Consistent marginals for a spin-(½, 1, 1) Heisenberg strip with three sites and one pentagon per cell

Each cell n ∈ ℤ has spins aₙ, bₙ and cₙ of lengths ½, 1 and 1 (ħ = 1), and

H = Σₙ [aₙ·cₙ + bₙ·aₙ₊₁ + aₙ·aₙ₊₁ + cₙ·bₙ₊₁].

Bound the ground-state energy per cell, e, by requiring a cluster's density matrix to look translation invariant.

Gaps and percentages come from the printed, rounded numbers.

On the consecutive sites a₁, b₁, c₁, a₂, b₂ (written a₁…b₂), sharing each term equally among its copies gives

K = a₁·c₁ + b₁·a₂ + a₁·a₂ + c₁·b₂,

whose translates add up to H. The lowest sectors of K begin at −3.416 for total spin 0 (4 multiplets), −3.657 for 1 (9) and −2.308 for 2 (8). So e ≥ −3.657 (bounds are verified and rounded outwards). Averaged over translations, the true state has the same reduced density matrix (marginal) on a₁b₁ and a₂b₂, and minimizing ⟨K⟩ under that condition raises the bound to −3.543. To see what matters, each row below requires one more operator to have the same mean on all its copies in the cluster. Each was picked for its gain and simplicity, from up to 13 tried at that step.

operator | copies' means in the previous optimal density matrix | e ≥ | part of the full gain so far
aₙ·bₙ | 0.38, −0.26 | −3.543 | 100%

The multipliers of these conditions add terms that cancel between translates. Rounded, they give the certificate

K′ = a₁·c₁ + b₁·a₂ + a₁·a₂ + c₁·b₂ + 0.2 a₁·b₁ − 0.2 a₂·b₂.

The lowest sectors of K′ begin at −3.539 for total spin 0, −3.5452 for 1 and −2.167 for 2. So e ≥ −3.546. The last row's −3.543 uses the multipliers before rounding, in a separate certificate.

On a₁…c₂, equal shares give −3.550, and equal marginals on a₁b₁c₁ and a₂b₂c₂ give −3.378.

operator | copies' means in the previous optimal density matrix | e ≥ | part of the full gain so far
aₙ·bₙ | 0.46, −0.18 | −3.379 | 99%

Rounded, the multipliers of these conditions give

K″ = 0.5 a₁·c₁ + 0.5 a₂·c₂ + b₁·a₂ + a₁·a₂ + c₁·b₂ + 0.3 a₁·b₁ − 0.3 a₂·b₂.

The lowest sectors of K″ begin at −2.987 for total spin 0, −3.381 for 1 and −3.378 for 2. So e ≥ −3.381. The last row's −3.379 uses the multipliers before rounding, and the full −3.378 uses all the conditions, in separate certificates.

Matrix-product states of bond dimension χ give e ≤ −2.443 (χ = 2), −2.885 (χ = 4), −2.976 (χ = 8), −3.012 (χ = 16) and −3.022 (χ = 32). The best product state found has −2.038, so the correlation energy is about 0.984. The table's three lower bounds impose no condition, equal means for the terms of H, and equal marginals. The gap from the third to −3.022 is given relative to the correlation energy.

best cluster tried of each length | states | no condition | terms of H | marginals | gap | time
a₁…b₂ | 108 | −3.657 | −3.657 | −3.543 | 53% | 0.1 s
a₁…c₂ | 324 | −3.550 | −3.546 | −3.378 | 36% | 0.2 s
b₁…b₃ | 972 | −3.417 | −3.410 | −3.245 | 23% | 0.4 s
b₁…c₃ | 2916 | −3.469 | −3.398 | −3.191 | 17% | 1 s
c₁…b₄ | 5832 | −3.344 | −3.182 | −3.118 | 9.8% | 7 s

Hence −3.118 ≤ e ≤ −3.022. The lower bound comes from the marginals on c₁…b₄, by a separate certificate that is not printed. On c₁…b₄, operators outside H close 40% of the gap left at −3.182.

uncertified mean | optimum on 5 spins | on 9 | trial state
aₙ·cₙ | −0.810 | −0.685 | −0.648
bₙ·aₙ₊₁ | −0.971 | −0.685 | −0.648
aₙ·aₙ₊₁ | −0.092 | −0.065 | −0.077
cₙ·bₙ₊₁ | −1.670 | −1.682 | −1.650
aₙ·bₙ | 0.013 | 0.018 | 0.025

The optimum has entropy 1.93 bits on a₁…b₂ but 2.58 on a₁b₁, a drop that no translation-invariant state can have. On c₁…b₄ the drop is 0.56 bits.